The critical coupling of a confined well on the line

(a) A particle on the line is kept in |x| < 1, with ∂ψ/∂n = −2ψ at |x| = 1. It has H = p² − λv, with ħ = 1 and v = |x|²(1 − |x|). Enclose the coupling λ₁ above which it has a negative level.
(b) Enclose the coupling λ₁ above which it has a negative level among odd states. The rest is as in (a).

Bounds are rounded outwards (lower ones down, upper ones up), and β is rounded up. Gaps and percentages come from the rounded numbers as printed.

(a) The lowest state f is even, so work on 0 < x < 1. The wall sets f′(1) = −2f(1). Let G invert f ↦ −f″; here Gxⁿ = ((n + 4)/2 − xⁿ⁺²)/((n + 1)(n + 2)). Then 1/λ₁ is the top eigenvalue of the positive Birman–Schwinger operator K = Gv. The trace of K is (Gv)(0) = 1/4 − 7/40 = 3/40, so λ₁ ≥ 40/3 > 13.333.

For f > 0 and g = Kf, −g″ = vf, so Barta's inequality and the Rayleigh quotient of g give inf f/g ≤ λ₁ ≤ ∫vfg/∫vg². Integrals use ∫xⁿ = 1/(n + 1) with the weight.

With f = 1, vf = x² − x³ and g = (1/120)h, where h = 9 − 10x⁴ + 6x⁵.
  (9 − 10x⁴ + 6x⁵)(f/g − 40/3) = 400x⁴/3 − 80x⁵ = x⁴(400/3 − 80x) ≥ 0
  ∫vfh = 3 − 9/4 − 10/7 + 2 − 2/3 = 55/84
  ∫vh² = 27 − 81/4 − 180/7 + 36 − 12 + 100/11 − 55/3 + 12 − 18/7 = 4825/924
So λ₁ ≥ 40/3 > 13.333 and λ₁ ≤ 120·(55/84)/(4825/924) = 2904/193 < 15.047.

By the trace, K's other eigenvalues are at most 3/40 − 193/2904 ≤ 0.0086 = β. This f has ∫vf² = 1/3 − 1/4 = 1/12, and Temple's inequality for K gives λ₁ ≥ (∫vfg − β∫vf²)/(∫vg² − β∫vfg) = (11/2016 − 0.0086·(1/12))/(193/532224 − 0.0086·(11/2016)) > 15.013.

So 15.013 ≤ λ₁ ≤ 15.047, a gap of 0.23% of λ₁ itself. Numerically (uncertified) λ₁ ≈ 15.0328. On the same scale the lower bounds 13.333, 13.333 and 15.013 miss it by 11%, 11% and 0.13%, and the upper by 0.094%.

(b) Writing ψ = xf(|x|) makes f a radial function in 3 dimensions, with ∇²f = f″ + 2f′/x and weight x². Below, x stands for |x|. The wall sets f′(1) = −3f(1). Let G invert f ↦ −∇²f; here Gxⁿ = ((n + 5)/3 − xⁿ⁺²)/((n + 2)(n + 3)). The trace of K is (Gv)(0) = 7/60 − 4/45 = 1/36, so λ₁ ≥ 36.

For f > 0 and g = Kf, −∇²g = vf, so Barta's inequality and the Rayleigh quotient of g give inf f/g ≤ λ₁ ≤ ∫vfg/∫vg². Integrals use ∫xⁿ = 1/(n + 3) with the weight.

With f = 1, vf = x² − x³ and g = (1/180)h, where h = 5 − 9x⁴ + 6x⁵.
  (5 − 9x⁴ + 6x⁵)(f/g − 36) = 324x⁴ − 216x⁵ = x⁴(324 − 216x) ≥ 0
  ∫vfh = 1 − 5/6 − 1 + 3/2 − 6/11 = 4/33
  ∫vh² = 5 − 25/6 − 10 + 15 − 60/11 + 81/13 − 27/2 + 48/5 − 9/4 = 3943/8580
So λ₁ ≥ 36 and λ₁ ≤ 180·(4/33)/(3943/8580) = 187200/3943 < 47.48.

By the trace, K's other eigenvalues are at most 1/36 − 3943/187200 ≤ 0.0068 = β. This f has ∫vf² = 1/5 − 1/6 = 1/30, and Temple's inequality for K gives λ₁ ≥ (∫vfg − β∫vf²)/(∫vg² − β∫vfg) = (1/1485 − 0.0068·(1/30))/(3943/277992000 − 0.0068·(1/1485)) > 46.51.

So 46.51 ≤ λ₁ ≤ 47.48, a gap of 2.1% of λ₁ itself. Numerically (uncertified) λ₁ ≈ 47.202. On the same scale the lower bounds 36.00, 36.00 and 46.51 miss it by 24%, 24% and 1.5%, and the upper by 0.59%.